Bound states of a waveguide link with two leads

· · · · · · · ↑
· · A B · · C D
E · · F G H I ·
J K L M N O · ·
P · Q · R S T U
V · · · · · · ↓

A to V are unit squares. Each arrow continues its row or column to infinity. With hard walls, bound the eigenvalues λₙ of −∇² below the continuum.

Bounds are rounded outwards (lower ones down, upper ones up). Gaps and binding energies come from the printed numbers.

The leads are 1 wide, so the continuum's edge is π² = 9.869604. Cutting off the leads and separating these pieces, with Neumann conditions on all sides that aren't entirely wall, can only lower any level that lies below the edge:

piece | size | hard on | levels/π²
A | 1×1 | left, bottom, top | too high: (1/2)² + 1 = 5/4
BFM | 1×3 | bottom, top | 0 + (1/3)² = 1/9; 0 + (2/3)² = 4/9; too high: 0 + 1 = 1
CI, LQ | 1×2 | bottom, top | 0 + (1/2)² = 1/4; too high: 0 + 1 = 1
D | 1×1 | right, bottom | (1/2)² + (1/2)² = 1/2; too high: (1/2)² + (3/2)² = 5/2
E | 1×1 | left, right, top | too high: 1 + (1/2)² = 5/4
GHNORS | 2×3 | bottom, top | 0 + (1/3)² = 1/9; (1/2)² + (1/3)² = 13/36; 0 + (2/3)² = 4/9; (1/2)² + (2/3)² = 25/36; too high: 0 + 1 = 1
J | 1×1 | left | (1/2)² + 0 = 1/4; too high: (1/2)² + 1 = 5/4
K, T | 1×1 | bottom, top | too high: 0 + 1 = 1
PV | 1×2 | left, right, bottom | too high: 1 + (1/4)² = 17/16
U | 1×1 | right, top | (1/2)² + (1/2)² = 1/2; too high: (1/2)² + (3/2)² = 5/2

With eleven values below 1, at most eleven levels lie there. Hard walls around FGHMNO (3×2, with 13/36 and 25/36) prove at least two.

Cut each lead off. A hard wall at the cut raises the levels. A Robin wall with the coefficient κ = √(t − ε), where t is that lead's threshold, can only lower any level that lies below the energy ε. With ε at the edge, finite elements (Lehmann–Goerisch from below, Ritz from above) bracket the count:

lead kept, in widths | Robin levels ≥ | hard levels ≤ | count | time
0 | 2.591, 5.079, 6.408, 7.559, 7.791, 8.198, 8.334, 8.803, 9.898 | 2.592, 5.081, 6.420, 7.760, 8.290, 8.587, 9.007, 10.11 | 7 to 8 | 0.9 s
1/2 | 2.591, 5.079, 6.415, 7.748, 8.084, 8.365, 8.672, 9.016, 9.926 | 2.592, 5.081, 6.417, 7.756, 8.233, 8.449, 8.812, 9.721, 10.39 | 8 | 1.1 s
3/2 | 2.591, 5.079, 6.415, 7.752, 8.164, 8.391, 8.735, 9.194, 9.913 | 2.592, 5.081, 6.417, 7.754, 8.177, 8.400, 8.752, 9.324, 10.11 | 8 | 1.1 s

Putting ε at each level gives the lower bounds below, and trial tails that decay at the rate κ give the upper ones. Binding is the edge minus the upper bound.

n | κ | lower | upper | binding/edge | gap/binding
1 | 2.697 | 2.59135 | 2.59137 | 73.7% | 0.00027%
2 | 2.188 | 5.07995 | 5.08000 | 48.5% | 0.0010%
3 | 1.858 | 6.41595 | 6.41605 | 35.0% | 0.0029%
4 | 1.454 | 7.75274 | 7.75289 | 21.4% | 0.0071%
5 | 1.303 | 8.17079 | 8.17100 | 17.2% | 0.012%
6 | 1.213 | 8.39541 | 8.39563 | 14.9% | 0.015%
7 | 1.06 | 8.74349 | 8.74374 | 11.4% | 0.022%
8 | 0.787 | 9.24951 | 9.24997 | 6.28% | 0.074%

So exactly eight levels lie below the edge. The maps give the trial probabilities in percent (uncertified), with the sign of ψ, or ± where both signs matter.

n = 1, with under 1% in the leads:
 ·  · <1 <1  ·  · <1 <1
<1  ·  ·  6 17  7 <1  ·
<1 <1 <1  7 35 17  ·  ·
<1  · <1  ·  6  5 <1 <1
<1  ·  ·  ·  ·  ·  ·  ·

n = 2, with under 1% in the leads:
  ·   ·  <1  +1   ·   ·  <1  <1
 <1   ·   · +20 +11  −1  <1   ·
 <1  <1  +1 +16  ±9 −15   ·   ·
 <1   ·  <1   ·  −9 −16  −1  <1
 <1   ·   ·   ·   ·   ·   ·   ·

n = 3, with under 1% in the leads:
  ·   ·  <1  <1   ·   ·  +1  <1
 <1   ·   ·  −3 +11 +31  +5   ·
 <1  <1  −2  −8  ±8  ±9   ·   ·
 <1   ·  <1   · −10 −11  −1  <1
 <1   ·   ·   ·   ·   ·   ·   ·

n = 4, with under 1% in the leads:
  ·   ·  <1  <1   ·   ·  +1  +1
 +3   ·   ·  −1  −1  +2  +2   ·
+28 +17 +28  +4  −1  +1   ·   ·
 +5   ·  +5   ·  <1  <1  <1  <1
 <1   ·   ·   ·   ·   ·   ·   ·

n = 5, with 4% in the leads:
  ·   ·  <1  <1   ·   · +23 +16
 −2   ·   ·  +1  −2  +3 +15   ·
−17  −3  +4  +3  −2  <1   ·   ·
 −3   ·  +1   ·  <1  +1  <1  <1
 <1   ·   ·   ·   ·   ·   ·   ·

n = 6, with 2% in the leads:
  ·   ·  −1  −5   ·   ·  −8  −7
 −3   ·   ·  −7  ±2  ±1  −3   ·
−18  ±3 +23  +4  ±1  ±1   ·   ·
 −4   ·  +5   ·  <1  −2  <1  <1
 <1   ·   ·   ·   ·   ·   ·   ·

n = 7, with 4% in the leads (rounding makes the sum 99%):
  ·   ·  −3 −15   ·   ·  +4  +5
 <1   ·   · −14  ±2  −3  <1   ·
 <1  <1  −2  ±2 +16  −4   ·   ·
 <1   ·  <1   ·  +2 −11  −7  −5
 <1   ·   ·   ·   ·   ·   ·   ·

n = 8, with 27% in the leads:
  ·   ·  −2  −7   ·   ·  <1  <1
 <1   ·   ·  −4  ±1  <1  <1   ·
 <1  <1  <1  +1  +2  −1   ·   ·
 <1   ·  <1   ·  <1  ±1 +15 +39
 <1   ·   ·   ·   ·   ·   ·   ·